Temple and Schur bounds for Cu₄ as a centred triangle

All 4 sites are Cu²⁺ (s = 1/2). H = Σ J Sᵢ·Sⱼ over 6 bonds (model values, cm⁻¹):
J = 60 on 1–2, 1–3
J = 50 on 1–4
J = −20 on 2–3, 2–4
J = −16 on 3–4
Bound E(S), the lowest energy of total spin S, and find the ground state's spin.

Bounds are rounded outwards (lower ones down, upper ones up), and the squared elements w and the terms of Schur's sum are rounded up. Errors and differences come from the printed numbers.

With S(…) summing spins, H is H₀ = −16 S₃·S₄ − 20 S₂·S(3,4) + 60 S₁·S(2,3,4) plus V = −10 S₁·S₄. If S(3,4) and S(2,3,4) have spins a and b, H₀ has Kambe's levels ε = 2 a(a+1) − 40 b(b+1) + 30 S(S+1) − 3. Also −10 S₁·S₄ ≥ −10×(1/2)×(1/2) = −2.5.

By Weyl, a sector's nth level is at least its nth ε − 2.5; ρ is this bound for n = 2. Its first Kambe state has ⟨H⟩ = η ≥ E, where each bond of V adds J × projection factors × the dot product of the groups it joins. V's squared elements w to other states follow from 6j symbols, and only nonzero ones are listed. Temple gives E ≥ η − Σw/(ρ − η) if η < ρ. The Schur complement gives E ≥ L if L < ρ and Σ w/(ε − 2.5 − L) ≤ η − L.

S = 1, 3 multiplets: (a, b) = (1, 3/2) at ε = −89, (0, 1/2) at 27, (1, 1/2) at 31.
  η = −89 − 10×(1/3)×(−5/4) = −509/6, between −84.83334 and −84.83333, and ρ = 24.5.
  To (0, 1/2) at 27: w = 10²×1/6 < 16.667
  To (1, 1/2) at 31: w = 10²×1/18 < 5.5556
  Temple: E ≥ −84.83334 − 22.2226/109.33333 ≥ −85.0366.
  Schur: L = −85.0345 works, as 16.667/109.5345 + 5.5556/113.5345 ≤ 0.15217 + 0.04894 = 0.20111 ≤ 0.20116.

S = 0, 2 multiplets: (a, b) = (0, 1/2) at ε = −33, (1, 1/2) at −29.
  η = −33 + 0 = −33, and ρ = −31.5.
  To (1, 1/2) at −29: w = 10²×3/16 = 18.75
  Temple: E ≥ −33 − 18.75/1.5 ≥ −45.500, worse than Weyl's −35.5.
  Schur: L = −36.645 works, as 18.75/5.145 ≤ 3.6444 ≤ 3.645. Weyl's −35.5 is better.

Diagonalization certifies −85.02855 ≤ E(1) ≤ −85.02854. Errors from that upper end, relative to η − E ≈ −84.83333 + 85.02854 = 0.19521, with Schur and Ritz keeping the lowest Kambe states exactly:
  Weyl: ≥ −91.5 (3315%)
  Temple: ≥ −85.0366 (4.1%)
  1 state: ≥ −85.0345 (3.1%), ≤ −84.83333 (100%)
  2 states: ≥ −85.02889 (0.18%), ≤ −84.982 (24%)

For other spins Weyl gives E(2) ≥ 28.5 from (1, 3/2). So S = 1 is lowest, by between −35.5 + 85.02854 = 49.52854 and −33 + 85.02855 = 52.02855 cm⁻¹.